Which solvable potential comes closest to the Hellmann pseudopotential?

In the continuum in three dimensions, H = −½∇² + V(r) in atomic units, with V(r) = −1/r + 2e^(−0.1r)/r. With n radial nodes, bound the levels (n = 0, ℓ = 0), (n = 1, ℓ = 0), (n = 1, ℓ = 1) and (n = 2, ℓ = 0) by pointwise comparison with solvable potentials. Errors, in brackets, are relative to the binding energy.

Bounds are rounded outwards (lower ones down, upper ones up). Errors and the gap come from the printed numbers.

Let U be V plus the centrifugal term. If U − W ≥ c everywhere, min–max puts each level above c plus W's level, and U − W ≤ c puts it below. Each c is proved in interval arithmetic, for rounded parameters. Only some of the forms tried are listed. On each side the last is the best, leaving aside any that barely improves on a simpler one. Errors are measured from the middle of the node count's interval.

For n = 0, ℓ = 0, U = −1/r + 2e^(−0.1r)/r, and a validated node count gives −0.030442 < E < −0.030441.
- The Coulomb form, W = ½[s(s − 1)/r² − b/r], has the level ½[−b²/(2n + 2s)²]. With s = 1 and b = 0.113: W = −0.0565/r and U − W ≥ −0.03406, tightest at r ≈ 18. Adding ½[−(0.113/2)²] ≈ −0.00160 gives E ≥ −0.0357 (17%).
- The Morse form, W = ½[α²b²(e^(−2α(r − s)) − 2e^(−α(r − s)))], has the level ½[−α²(b − n − ½)²] if b > n + ½, on the whole line, which only lowers it. With α = 0.084, s = 16.9 and b = 2.17: W = 0.0166129992[e^(−0.168(r − 16.9)) − 2e^(−0.084(r − 16.9))] and U − W ≥ −0.020881, tightest at r ≈ 13 and 27. Adding ½[−(0.084·1.67)²] ≈ −0.0098392 gives E ≥ −0.03073 (0.95%).
- From below, the search found no gain from moving s away from 1 in the Coulomb form.
- Kratzer, with s = 5.36 and b = 2.75: W = 11.6848/r² − 1.375/r and U − W ≤ 0.003137, tightest at r ≈ 18 and 54. Adding ½[−(2.75/10.72)²] ≈ −0.032904 gives E ≤ −0.02976 (2.2%).
- The trigonometric Rosen–Morse form, W = ½[s(s − 1)α²/sin²(αr) − bα cot(αr)], has the level ½[−b²/(2n + 2s)² + α²(n + s)²] inside a wall at π/α. With α = 0.033, s = 4.26 and b = 1.5: W = 0.0075617982/sin²(0.033r) − 0.02475 cot(0.033r) and U − W ≤ −0.024553, tightest at r ≈ 14 and 28. Adding ½[0.14058² − (1.5/8.52)²] ≈ −0.0056165 gives E ≤ −0.03016 (0.92%).
The gap is 1.9%. This is how far the two best curves lie from U:
r | 10 | 15 | 21 | 29 | 38
probability inside r | 2% | 15% | 48% | 85% | 98%
Morse, below | 0.000824 | 0.000081 | 0.000127 | 0.000042 | 0.000909
trigonometric Rosen–Morse, above | 0.001628 | 0.000025 | 0.000126 | 0.000012 | 0.000846

For n = 1, ℓ = 0, U = −1/r + 2e^(−0.1r)/r, and a validated node count gives −0.020907 < E < −0.020906.
- Coulomb, with s = 1 and b = 0.397: W = −0.1985/r and U − W ≥ −0.02655, tightest at r ≈ 20. Adding ½[−(0.397/4)²] ≈ −0.00493 gives E ≥ −0.0315 (51%).
- Morse, with α = 0.071, s = 17.4 and b = 2.93: W = 0.02163824045[e^(−0.142(r − 17.4)) − 2e^(−0.071(r − 17.4))] and U − W ≥ −0.016276, tightest at r ≈ 13 and 38. Adding ½[−(0.071·1.43)²] ≈ −0.0051542 gives E ≥ −0.02144 (2.6%).
- Kratzer, with s = 5.35 and b = 2.74: W = 11.63625/r² − 1.37/r and U − W ≤ 0.00303, tightest at r ≈ 18 and 55. Adding ½[−(2.74/12.7)²] ≈ −0.023274 gives E ≤ −0.02024 (3.2%).
- Trigonometric Rosen–Morse, with α = 0.02, s = 4.55 and b = 1.92: W = 0.0032305/sin²(0.02r) − 0.0192 cot(0.02r) and U − W ≤ −0.011695, tightest at r ≈ 13 and 41. Adding ½[0.111² − (1.92/11.1)²] ≈ −0.008799 gives E ≤ −0.02049 (2.0%).

For n = 1, ℓ = 1, U = −1/r + 2e^(−0.1r)/r + 1/r², and a validated node count gives −0.019219 < E < −0.019218.
- Coulomb, with s = 2 and b = 0.757: W = 1/r² − 0.3785/r and U − W ≥ −0.01834, tightest at r ≈ 24. Adding ½[−(0.757/6)²] ≈ −0.00796 gives E ≥ −0.0263 (37%).
- Morse, with α = 0.069, s = 19.2 and b = 2.86: W = 0.0194715378[e^(−0.138(r − 19.2)) − 2e^(−0.069(r − 19.2))] and U − W ≥ −0.015296, tightest at r ≈ 14 and 41. Adding ½[−(0.069·1.36)²] ≈ −0.004403 gives E ≥ −0.01970 (2.5%).
- Kratzer, with s = 5.59 and b = 2.77: W = 12.82905/r² − 1.385/r and U − W ≤ 0.003248, tightest at r ≈ 18 and 53. Adding ½[−(2.77/13.18)²] ≈ −0.022085 gives E ≤ −0.01883 (2.0%).
- Trigonometric Rosen–Morse, with α = 0.014, s = 5.13 and b = 2.28: W = 0.0020763162/sin²(0.014r) − 0.01596 cot(0.014r) and U − W ≤ −0.005326, tightest at r ≈ 44. Adding ½[0.08582² − (2.28/12.26)²] ≈ −0.013610 gives E ≤ −0.01893 (1.5%).

For n = 2, ℓ = 0, U = −1/r + 2e^(−0.1r)/r, and a validated node count gives −0.014849 < E < −0.014848.
- Morse, with α = 0.061, s = 18.2 and b = 3.72: W = 0.0257463432[e^(−0.122(r − 18.2)) − 2e^(−0.061(r − 18.2))] and U − W ≥ −0.012886, tightest at r ≈ 12 and 53. Adding ½[−(0.061·1.22)²] ≈ −0.002769 gives E ≥ −0.01566 (5.5%).
- Kratzer, with s = 5.23 and b = 2.65: W = 11.06145/r² − 1.325/r and U − W ≤ 0.002431, tightest at r ≈ 63. Adding ½[−(2.65/14.46)²] ≈ −0.016793 gives E ≤ −0.01436 (3.3%).
- Trigonometric Rosen–Morse, with α = 0.0086, s = 4.94 and b = 2.38: W = 0.000719763928/sin²(0.0086r) − 0.010234 cot(0.0086r) and U − W ≤ −0.001494, tightest at r ≈ 14 and 58. Adding ½[0.059684² − (2.38/13.88)²] ≈ −0.012920 gives E ≤ −0.01441 (3.0%).

By these comparisons, the step from (n = 1, ℓ = 1) up to (n = 2, ℓ = 0) is between 0.0032 and 0.0053, which proves their order.